Eight impenetrable particles of unequal masses

Point particles of masses 1, 1, 1, 4, 3, 4, 4 and 3 keep that order in a hard box of length 1. H = −Σ(1/mᵢ)∂ᵢ², and ψ vanishes at every contact, so this is a billiard in an 8-simplex. Bound its ground energy E, in units of π².

Bounds are rounded outwards (lower ones down, upper ones up). Percentages come from the printed bounds.

Equal masses m are free fermions with E = 204/m, and adding mass lowers E, so 51 ≤ E ≤ 204.

Let s₀, …, s₈ be the gaps. Their product φ is positive, and its local energy Hφ/φ, whose minimum is a lower bound (Barta), is 2/(s₀s₁) + 2/(s₁s₂) + 2/(s₂s₃) + 1/(2s₃s₄) + 2/(3s₄s₅) + 1/(2s₅s₆) + 1/(2s₆s₇) + 2/(3s₇s₈). Apply AM–GM with the weights (8, 5, 7, 3, 5, 4, 3, 6)/41. The resulting monomial is least at s = (8, 13, 12, 10, 8, 9, 7, 9, 6)/82, so π²E ≥ 8×41³/(5⁵·6⁶·7¹⁴·8²⁴·9¹⁸·10¹⁰·12¹⁸·13¹³·15⁵·16⁴·18⁶)^(1/41), or E ≥ 62.57.

Dropping the kinetic energy of every (k + 1)-th particle turns it into a wall that may stand anywhere. A block between walls costs e/length², and by Hölder the blocks together cost at least (Σ∛e)³. Unequal blocks are triangles and tetrahedra, certified by finite elements. Their e and all cube roots are rounded down.

k | frozen particles | blocks' masses and e | cost
1 | 1, 3, 5, 7 | (1) 1; (4) 1/4; (4) 1/4; (3) 1/3 | (1 + 0.629 + 0.629 + 0.693)³ ≥ 25.69
1 | 2, 4, 6, 8 | (1) 1; (1) 1; (3) 1/3; (4) 1/4 | (1 + 1 + 0.693 + 0.629)³ ≥ 36.66
2 | 1, 4, 7 | (1, 1) 5; (3, 4) 1.450; (3) 1/3 | (1.709 + 1.131 + 0.693)³ ≥ 44.09
2 | 2, 5, 8 | (1) 1; (1, 4) 2.812; (4, 4) 5/4 | (1 + 1.411 + 1.077)³ ≥ 42.43
2 | 3, 6 | (1, 1) 5; (4, 3) 1.450; (4, 3) 1.450 | (1.709 + 1.131 + 1.131)³ ≥ 62.61
3 | 1, 5 | (1, 1, 4) 9.474; (4, 4, 3) 3.888 | (2.115 + 1.572)³ ≥ 50.12
3 | 2, 6 | (1) 1; (1, 4, 3) 6.896; (4, 3) 1.450 | (1 + 1.903 + 1.131)³ ≥ 65.64
3 | 3, 7 | (1, 1) 5; (4, 3, 4) 3.835; (3) 1/3 | (1.709 + 1.565 + 0.693)³ ≥ 62.42
3 | 4, 8 | (1, 1, 1) 14; (3, 4, 4) 3.888 | (2.410 + 1.572)³ ≥ 63.13

Each particle moves in k of its k + 1 rows, so E ≥ 25.69 + 36.66 ≥ 62.35, E ≥ (44.09 + 42.43 + 62.61)/2 ≥ 74.56 and E ≥ (50.12 + 65.64 + 62.42 + 63.13)/3 ≥ 80.43. From above, try Πsᵃ, with a power a for each gap.

gap | adjacent Σ1/m | a | Σ(1/m)/(2a − 1) | mean s
s₀ | 1 | 3/2 | 1/2 | 4/34 = 0.118
s₁ | 1 + 1 = 2 | 7/4 | 4/5 | 4.5/34 = 0.132
s₂ | 1 + 1 = 2 | 7/4 | 4/5 | 4.5/34 = 0.132
s₃ | 1 + 1/4 = 5/4 | 3/2 | 5/8 | 4/34 = 0.118
s₄ | 1/4 + 1/3 = 7/12 | 5/4 | 7/18 | 3.5/34 = 0.103
s₅ | 1/3 + 1/4 = 7/12 | 5/4 | 7/18 | 3.5/34 = 0.103
s₆ | 1/4 + 1/4 = 1/2 | 5/4 | 1/3 | 3.5/34 = 0.103
s₇ | 1/4 + 1/3 = 7/12 | 5/4 | 7/18 | 3.5/34 = 0.103
s₈ | 1/3 | 1 | 1/3 | 3/34 = 0.088

With Σ(2a + 1) = 34 and the fourth column's sum, Dirichlet's integral gives π²E ≤ 33×32×(547/120)/4. A polynomial factor improves on it:

degree | terms | E ≤ | excess over 80.43 | time
0 | 1 | 122.0 | 52% | 4 ms
1 | 9 | 118.7 | 48% | 5 ms
2 | 45 | 110.9 | 38% | 8 ms
3 | 165 | 107.4 | 34% | 30 ms

So 80.43 ≤ E ≤ 107.4, where the lower bound is that of k = 3. The last trial state has the mean gaps (0.117, 0.147, 0.147, 0.126, 0.097, 0.097, 0.092, 0.096, 0.081).